Order of two Bloch levels at K in a hexagonal lattice with space group P6₃22

A particle in the infinite continuum has H = −∇² + V, with

V = 0.6 C₁ − 0.5 C₂
C₁ = [sin x − sin y − sin(x − y)] sin z
C₂ = [sin(2x − y) − sin(x − 2y) − sin(x + y)] cos z

The coordinates are the phases bᵢ·r of the cell's reciprocal basis, so ∇² = ∂x² + ∂x∂y + ∂y² + 0.25∂z², with energies in units of ħ²b₁²/2m. Reciprocal vectors G = (h, j, l) have integer entries, and |G|² = h² + hj + j² + 0.25l².

At Bloch vectors ±k, with k = (1/3, 1/3, 0), sector A is even under (x, y, z) → (−x + y, y, −z + π) and (x − y, x, z + π). Sector B is odd under (−x, −y, z + π) and (−x, −x + y, −z). Bound their lowest levels, E_A and E_B, and Δ = E_B − E_A.

Bounds are rounded outwards (lower ones down, upper ones up), and each term in a sum's upper bound is rounded up. Percentages, and bounds on Δ for this V, come from the printed numbers.

Term by term V ≥ −(0.6×3 + 0.5×3) = −3.3, and subdividing the cell proves V ≥ v = −1.56.

Sector A has symmetrized waves of kinetic energy 1/3, 7/12, 4/3, …, of which six are needed.

function | kinetic energy t | mean square
f₁ = cos(2x/3 − y/3) + cos(x/3 − 2y/3) + cos(x/3 + y/3) | 1/3 | 3/2
f₂ = [sin(4x/3 − 2y/3) − sin(2x/3 − 4y/3) − sin(2x/3 + 2y/3)] cos z | 19/12 | 3/4
f₃ = [sin(5x/3 − 4y/3) − sin(5x/3 − y/3) + sin(4x/3 − 5y/3) − sin(4x/3 + y/3) − sin(x/3 − 5y/3) + sin(x/3 + 4y/3)] sin z | 31/12 | 3/2
f₄ = [sin(5x/3 − 4y/3) + sin(5x/3 − y/3) − sin(4x/3 − 5y/3) − sin(4x/3 + y/3) − sin(x/3 − 5y/3) − sin(x/3 + 4y/3)] cos z | 31/12 | 3/2
f₅ = [sin(7x/3 − 5y/3) + sin(7x/3 − 2y/3) − sin(5x/3 − 7y/3) − sin(5x/3 + 2y/3) − sin(2x/3 − 7y/3) − sin(2x/3 + 5y/3)] cos z | 55/12 | 3/2
f₆ = [sin(8x/3 − 4y/3) − sin(4x/3 − 8y/3) − sin(4x/3 + 4y/3)] cos z | 67/12 | 3/4

C₁f₁ = −(1/2) f₃
C₂f₁ = (1/2) f₂ + (1/2) f₄ + (1/2) f₅ + (1/2) f₆
Vf₁ = −0.25 f₂ − 0.3 f₃ − 0.25 f₄ − 0.25 f₅ − 0.25 f₆

So f₁ has energy θ = 1/3, and squared couplings (after normalization) w₂ = 0.25²/2 = 0.03125, w₃ = 0.3² = 0.09, w₄ = 0.25² = 0.0625, w₅ = 0.25² = 0.0625 and w₆ = 0.25²/2 = 0.03125. W = V − v is nonnegative with mean 1.56 in f₁, so Cauchy–Schwarz gives W ≥ |Wf₁⟩⟨Wf₁|/⟨f₁, Wf₁⟩ (Aronszajn). This rank-one term lifts the lowest level of −∇² + v from −92/75 to at least E, for any E between that and the next level, −293/300, at which Σ w/(t + v − E) ≤ 1.56²/(E + 92/75) − 1.56. At E = −0.98 the left side is 0.03125/(301/300) + 0.1525/(601/300) + 0.0625/(1201/300) + 0.03125/(1501/300) ≤ 0.032 + 0.077 + 0.016 + 0.007 = 0.132 and the right is at least 8.305, so E_A ≥ −0.98. V averages 0 in f₃, so f₁ + u f₃ has energy (1/3 − 0.6 u + (31/12) u²)/(1 + u²), and u = 0.13 gives E_A ≤ 0.30.

Sector B starts at t = 1/3, 7/12, 7/12, …, of which 13 are needed.

function | t | mean square
g₁ = sin(2x/3 − y/3) + sin(x/3 + y/3) | 1/3 | 1
g₂ = cos(2x/3 − y/3) sin z + cos(x/3 + y/3) sin z | 7/12 | 1/2
g₃ = cos(x/3 − 2y/3) sin z | 7/12 | 1/4
g₄ = cos(4x/3 − 2y/3) cos z − cos(2x/3 + 2y/3) cos z | 19/12 | 1/2
g₅ = cos(4x/3 − 2y/3) sin z + cos(2x/3 + 2y/3) sin z | 19/12 | 1/2
g₆ = cos(2x/3 − 4y/3) sin z | 19/12 | 1/4
g₇ = cos(5x/3 − y/3) sin z + cos(4x/3 + y/3) sin z | 31/12 | 1/2
g₈ = cos(5x/3 − 4y/3) cos z − cos(x/3 + 4y/3) cos z | 31/12 | 1/2
g₉ = cos(5x/3 − 4y/3) sin z + cos(x/3 + 4y/3) sin z | 31/12 | 1/2
g₁₀ = cos(4x/3 − 5y/3) cos z − cos(x/3 − 5y/3) cos z | 31/12 | 1/2
g₁₁ = cos(7x/3 − 2y/3) cos z − cos(5x/3 + 2y/3) cos z | 55/12 | 1/2
g₁₂ = cos(5x/3 − 7y/3) cos z − cos(2x/3 − 7y/3) cos z | 55/12 | 1/2
g₁₃ = cos(8x/3 − 4y/3) cos z − cos(4x/3 + 4y/3) cos z | 67/12 | 1/2

C₁g₁ = (1/2) g₂ − g₃ + (1/2) g₅ − g₆ − (1/2) g₇ + (1/2) g₉
C₂g₁ = (1/2) g₄ + (1/2) g₈ + (1/2) g₁₀ − (1/2) g₁₁ + (1/2) g₁₂ − (1/2) g₁₃
Vg₁ = 0.3 g₂ − 0.6 g₃ − 0.25 g₄ + 0.3 g₅ − 0.6 g₆ − 0.3 g₇ − 0.25 g₈ + 0.3 g₉ − 0.25 g₁₀ + 0.25 g₁₁ − 0.25 g₁₂ + 0.25 g₁₃

Here θ = 1/3, and w₂ = 0.3²/2 = 0.045, w₃ = 0.6²/4 = 0.09, w₄ = 0.25²/2 = 0.03125, w₅ = 0.3²/2 = 0.045, w₆ = 0.6²/4 = 0.09, w₇ = 0.3²/2 = 0.045, w₈ = 0.25²/2 = 0.03125, w₉ = 0.3²/2 = 0.045, w₁₀ = 0.25²/2 = 0.03125, w₁₁ = 0.25²/2 = 0.03125, w₁₂ = 0.25²/2 = 0.03125 and w₁₃ = 0.25²/2 = 0.03125. Now W has mean 1.56, and E = −1 lies between −92/75 and −293/300. The sum is 0.135/(7/300) + 0.16625/(307/300) + 0.1525/(607/300) + 0.0625/(1207/300) + 0.03125/(1507/300) ≤ 5.786 + 0.163 + 0.076 + 0.016 + 0.007 = 6.048, against 1.56²/(17/75) − 1.56 ≥ 9.176, so E_B ≥ −1. V averages 0 in g₃, so g₁ + u g₃ has energy (1/3 − 0.3 u + (7/48) u²)/(1 + 0.25 u²), and u = 1.3 gives E_B ≤ 0.14.

So far −1.3 ≤ Δ ≤ 1.12, which leaves the order open. Now let P project on a sector's n functions of least kinetic energy, listed above or not. Ritz's upper bound ignores the rest. Schur's lower bound keeps the couplings to them, but lowers V to −1.56 among them. Aronszajn's lowers W = V + 1.56 ≥ 0 to WP(PWP)⁻¹PW, and also bounds the second level, which Temple's inequality needs.

sector | n | Ritz (upper) | Schur | Aronszajn | Temple | (upper − best lower)/splitting | time
A | 1 | 0.34 | −0.98 | −0.98 | no bound | 361% | 3 ms
A | 4 | 0.34 | −0.11 | −0.07 | no bound | 112% | 4 ms
A | 10 | 0.239 | 0.204 | 0.206 | −0.433 | 9.0% | 4 ms
A | 23 | 0.2235 | 0.2133 | 0.2137 | 0.0252 | 2.7% | 5 ms
A | 51 | 0.21645 | 0.21611 | 0.21611 | 0.20222 | 0.093% | 10 ms
A | 116 | 0.2161598 | 0.2161573 | 0.2161573 | 0.2159746 | 0.00068% | 26 ms
B | 1 | 0.34 | −1.10 | −1.00 | no bound | 367% | 4 ms
B | 4 | 0.08 | −0.55 | −0.42 | no bound | 137% | 4 ms
B | 11 | −0.05 | −0.24 | −0.21 | −1.04 | 44% | 6 ms
B | 26 | −0.123 | −0.163 | −0.160 | −0.375 | 10% | 8 ms
B | 63 | −0.1445 | −0.1509 | −0.1506 | −0.2062 | 1.7% | 19 ms
B | 139 | −0.14920 | −0.14938 | −0.14938 | −0.15268 | 0.049% | 59 ms
B | 199 | −0.149322 | −0.149361 | −0.149361 | −0.150261 | 0.011% | 0.1 s

Hence −0.3655208 ≤ Δ ≤ −0.3654793, and B is lower. Among all the levels at this k (uncertified), E_A is band 3 and E_B is shared by bands 1 and 2.

First-order perturbation theory gives Δ = 0, missing the splitting. Second order gives 1/3 − 0.03125/1.25 − 0.1525/2.25 − 0.0625/4.25 − 0.03125/5.25 ≈ 0.2199 for A, which is provably too high, by about 1.0% of |Δ|. For B it gives 1/3 − 0.135/0.25 − 0.16625/1.25 − 0.1525/2.25 − 0.0625/4.25 − 0.03125/5.25 ≈ −0.4281, which is provably too low, by about 76% of |Δ|.

With λV in place of V, the two unrounded second-order sums predict Δ ≈ −0.648 λ².

λ | predicted | certified Δ
−1 | −0.648 | [−0.366, −0.365]
0.25 | −0.0405 | [−0.0373, −0.0372]
0.5 | −0.162 | [−0.127, −0.126]
1 | −0.648 | [−0.366, −0.365]
2 | −2.59 | [−0.864, −0.863]
4 | −10.4 | [−1.68, −1.66]